Effective mass along ∇x from the ground state's density, in a body-centred tetragonal lattice with space group I4₁/acd

In the infinite continuum, H = −∇² + (∇²√ρ)/√ρ has ground state √ρ, where

ρ = 1 − 0.4 C₁ + 0.8 C₂
C₁ = cos 2x − cos 2y
C₂ = sin 2x cos y sin z + sin x sin 2y cos z

The coordinates are the phases of the reciprocal basis vectors, in which ∇² = ∂x² + ∂y² + 0.75∂z². For small k along ∇x the lowest band is φ|k|². Bound φ = m/m*, which is also a mean-field condensate's superfluid fraction at this density.

Bounds are rounded outwards (lower ones down, upper ones up). Percentages come from the printed numbers.

For periodic u, the state √ρ exp(iκ(x + u)) has energy κ²J, where J = ⟨ρ|∇(x + u)|²⟩ is a mean over the cell. The best u is exact to order κ², so φ = min J. Subdividing the cell proves 0.1 ≤ ρ ≤ 2.31, so φ ≥ 0.1. By Cauchy–Schwarz, any conserved current also gives a lower bound. A uniform one gives φ ≥ 1/⟨1/ρ⟩ ≥ 0.65, and straight streamlines (Leggett) the mean of each line's harmonic mean, φ ≥ 0.75. At fixed x, ρ averages to 1 − 0.4 cos 2x, so the best u(x) gives the harmonic mean of that, φ ≤ 0.92.

Any u has a residual r = ∇·ρ∇(x + u), and correcting it would lower J by exactly ⟨r (−∇·ρ∇)⁻¹ r⟩. Replacing ρ there by its extremes puts the minimum between J − R/0.1 and J − R/2.31, where R = ⟨r (−∇²)⁻¹ r⟩. These 20 waves are needed, with −∇²f = tf:

wave | t | mean square
f₁ = sin 2x | 4 | 1/2
f₂ = cos 2x cos y sin z | 5.75 | 1/8
f₃ = cos x sin 2y cos z | 5.75 | 1/8
f₄ = cos y sin z | 1.75 | 1/4
f₅ = sin x sin y sin 2z | 5 | 1/8
f₆ = sin 2x cos 2z | 7 | 1/4
f₇ = sin 2x cos 2y | 8 | 1/4
f₈ = sin 3x sin y sin 2z | 13 | 1/8
f₉ = sin x sin 3y sin 2z | 13 | 1/8
f₁₀ = cos 3x sin 2y cos z | 13.75 | 1/8
f₁₁ = cos 2x cos 3y sin z | 13.75 | 1/8
f₁₂ = sin 4x | 16 | 1/2
f₁₃ = cos 4x cos y sin z | 17.75 | 1/8
f₁₄ = cos x sin 4y cos z | 17.75 | 1/8
f₁₅ = sin 4x cos 2z | 19 | 1/4
f₁₆ = sin 4x cos 2y | 20 | 1/4
f₁₇ = sin 2x cos 4y | 20 | 1/4
f₁₈ = sin 3x sin 3y sin 2z | 21 | 1/8
f₁₉ = sin 4x cos 2y cos 2z | 23 | 1/8
f₂₀ = sin 2x cos 4y cos 2z | 23 | 1/8

∇x·∇C₁ = −2 f₁ and ∇x·∇C₂ = 2 f₂ + f₃. So u = 0 has r = 0.8 f₁ + 1.6 f₂ + 0.8 f₃ and R = 0.8²×(1/2)/4 + 1.6²×(1/8)/5.75 + 0.8²×(1/8)/5.75 ≈ 0.1496, giving −0.50 ≤ φ ≤ 0.94, which gains nothing from below. Next vary u in f₁, f₂ and f₃.

−∇·(C₁∇f₁) = −4 f₇ + 4 f₁₂
−∇·(C₂∇f₁) = f₃ − 3 f₁₀ − 4 f₁₃
−∇·(C₁∇f₂) = −(15/8) f₂ + (7/8) f₄ − (31/8) f₁₁ + (39/8) f₁₃
−∇·(C₂∇f₂) = −(5/16) f₅ + (13/16) f₈ − (13/16) f₉ + f₁₂ − (19/16) f₁₅ + (5/4) f₁₆ + (21/16) f₁₈ − (23/16) f₁₉
−∇·(C₁∇f₃) = (15/8) f₃ + (31/8) f₁₀ − (39/8) f₁₄
−∇·(C₂∇f₃) = (1/4) f₁ + (5/16) f₅ + (7/16) f₆ + (13/16) f₈ + (13/16) f₉ − (5/4) f₁₇ + (21/16) f₁₈ − (23/16) f₂₀

With coefficients c₁, c₂ and c₃, J = 1 − 0.8 c₁ − 0.4 c₂ − 0.2 c₃ + 2 c₁² + 0.2 c₁c₃ + 0.8125 c₂² + 0.625 c₃². Near its minimum, u = 0.19 f₁ + 0.25 f₂ + 0.13 f₃ has J ≈ 0.860 and
r = 0.014 f₁ − 0.025 f₂ − 0.002 f₃ + 0.0875 f₄ + 0.03 f₅ − 0.0455 f₆ − 0.304 f₇ − 0.247 f₈ + 0.078 f₉ + 0.6575 f₁₀ − 0.3875 f₁₁ + 0.104 f₁₂ + 1.0955 f₁₃ − 0.2535 f₁₄ + 0.2375 f₁₅ − 0.25 f₁₆ + 0.13 f₁₇ − 0.399 f₁₈ + 0.2875 f₁₉ + 0.1495 f₂₀.
Then R ≈ 0.0226 (its largest parts being 37% from f₁₃, 17% from f₁₀ and 13% from f₇), so 0.63 ≤ φ ≤ 0.86. The best u has the symmetry of ∇x·∇ρ, and all such waves up to a cutoff give:

symmetrized waves in u | J ≤ | φ ≥ | φ ≤ | width/(1 − φ) | time
5 with t ≤ 5.75 | 0.86 | 0.63 | 0.85 | 130% | 0.8 ms
12 with t ≤ 11.75 | 0.86 | 0.66 | 0.85 | 112% | 9 ms
29 with t ≤ 20 | 0.838 | 0.790 | 0.836 | 27% | 1 ms
64 with t ≤ 35.75 | 0.835 | 0.813 | 0.834 | 12% | 10 ms
146 with t ≤ 61.75 | 0.8316 | 0.8274 | 0.8314 | 2.4% | 3 ms
325 with t ≤ 103.75 | 0.83100 | 0.83021 | 0.83097 | 0.45% | 33 ms
510 with t ≤ 143 | 0.83092 | 0.83059 | 0.83091 | 0.19% | 49 ms

So 1.20349 ≤ m*/m ≤ 1.20397. Second order in ρ − 1 gives 1 − 0.1496, which is provably too high, by about 12% of 1 − φ. Along ∇z, φ lies in [0.978, 0.979], so that direction is lighter.

Changing the modulation gives:

ρ | second order | certified φ
1 − 0.2 C₁ + 0.4 C₂ | 0.963 | [0.962, 0.963]
1 + 0.2 C₁ − 0.4 C₂ | 0.963 | [0.958, 0.959]
1 + 0.8 C₂ | 0.930 | [0.921, 0.922]
1 − 0.4 C₁ | 0.920 | [0.911, 0.912]